The mean repulsion in the lowest D level of three bosons on a centre of charge 4, from bounds on energies

Three identical spinless bosons of unit mass and charge −1 move around a fixed charge Z = 4. In the continuum and in atomic units, H = Σᵢ(pᵢ²/2 − 4/rᵢ) + Σᵢ<ⱼ 1/rᵢⱼ. The sector D has L = 2 and even parity, with multiplets at E₁ ≤ E₂ ≤ …. Enclose the mean of A = Σᵢ<ⱼ 1/rᵢⱼ in the exact state at E₁.

Bounds are rounded outwards (lower ones down, upper ones up), with the last percentage rounded down. Widths and that percentage come from the printed numbers.

Let E(s) be the lowest D level of H + sA. Using the exact state as a trial function for it gives E(s) ≤ E₁ + s⟨A⟩. So an upper bound on E₁ and a lower bound on E(s) confine ⟨A⟩, from below if s > 0 and from above if s < 0. With 300 Gaussians exp(−Σ aᵢⱼ rᵢ·rⱼ) times (uₓ + iu_y)(vₓ + iv_y), with u and v linear in the rᵢ, projected on D, E₁ ≤ −13.877947. That state has ⟨A⟩ = 2.6354, which isn't a bound. A separate calculation gives E₁ ≥ −13.879 and E₂ ≥ −13.783.

The free step is s = −1, where the sector begins with 1s²3d at −16.889. It gives ⟨A⟩ ≤ 3.012. For comparison, unscreened orbitals (1s²3d) have, in Slater integrals, F⁰(1s,1s) + 2F⁰(1s,3d) + 2G²(1s,3d)/5 = (5/8 + 1819/8192 + 81/163840)Z ≈ 0.8475Z = 3.390.

Smaller steps need Temple's inequality, and so a lower bound ρ on the second level of H + sA. For s > 0, A ≥ 0 lets ρ stay at −13.783. For s < 0, H + sA = (1 − |s|)H + |s|(H − A), so ρ = −13.783(1 − |s|) − 16.889|s| will do. We reoptimize the Gaussians for each s, and use the form of the inequality that weights the residual by inverse kinetic energy, in ball arithmetic. The sixth column is the width of E(s)'s enclosure divided by the size of s.
s | ρ | E(s) ≤ | E(s) ≥ | ⟨A⟩ | width per step | seconds
−0.01 | −13.815 | −13.904338 | −13.904689 | ≤ 2.6742 | 0.035 | 18
−0.003 | −13.793 | −13.885856 | −13.886194 | ≤ 2.749 | 0.11 | 18
−0.001 | −13.787 | −13.880583 | −13.880918 | ≤ 2.971 | 0.34 | 18
−0.0003 | −13.784 | −13.878738 | −13.879068 | ≤ 3.74 | 1.1 | 17
0.0003 | −13.783 | −13.877156 | −13.877488 | ≥ 1.53 | 1.1 | 18
0.001 | −13.783 | −13.875312 | −13.875650 | ≥ 2.297 | 0.34 | 18
0.003 | −13.783 | −13.870044 | −13.870402 | ≥ 2.515 | 0.12 | 18
0.01 | −13.783 | −13.851630 | −13.852086 | ≥ 2.5861 | 0.046 | 18

The best steps are 0.01 and −0.01, so 2.5861 ≤ ⟨A⟩ ≤ 2.6742, a width of 3.3% of 2.6354. At s = 0 the same inequality gives E₁ ≥ −13.878276, a width of only 3.3×10⁻⁴.

With −13.878276 ≤ E₁ ≤ −13.877947, the virial theorem 2E₁ = ⟨A⟩ − 4⟨Σ1/rᵢ⟩ puts ⟨Σ1/rᵢ⟩ in [7.585, 7.608], against 8.445 without repulsion. By Jensen's inequality the mean distance between two bosons is at least 3/2.6742 ≥ 1.12, and the trial state's is 3.72. The unscreened 3.390 is at least 26% too high.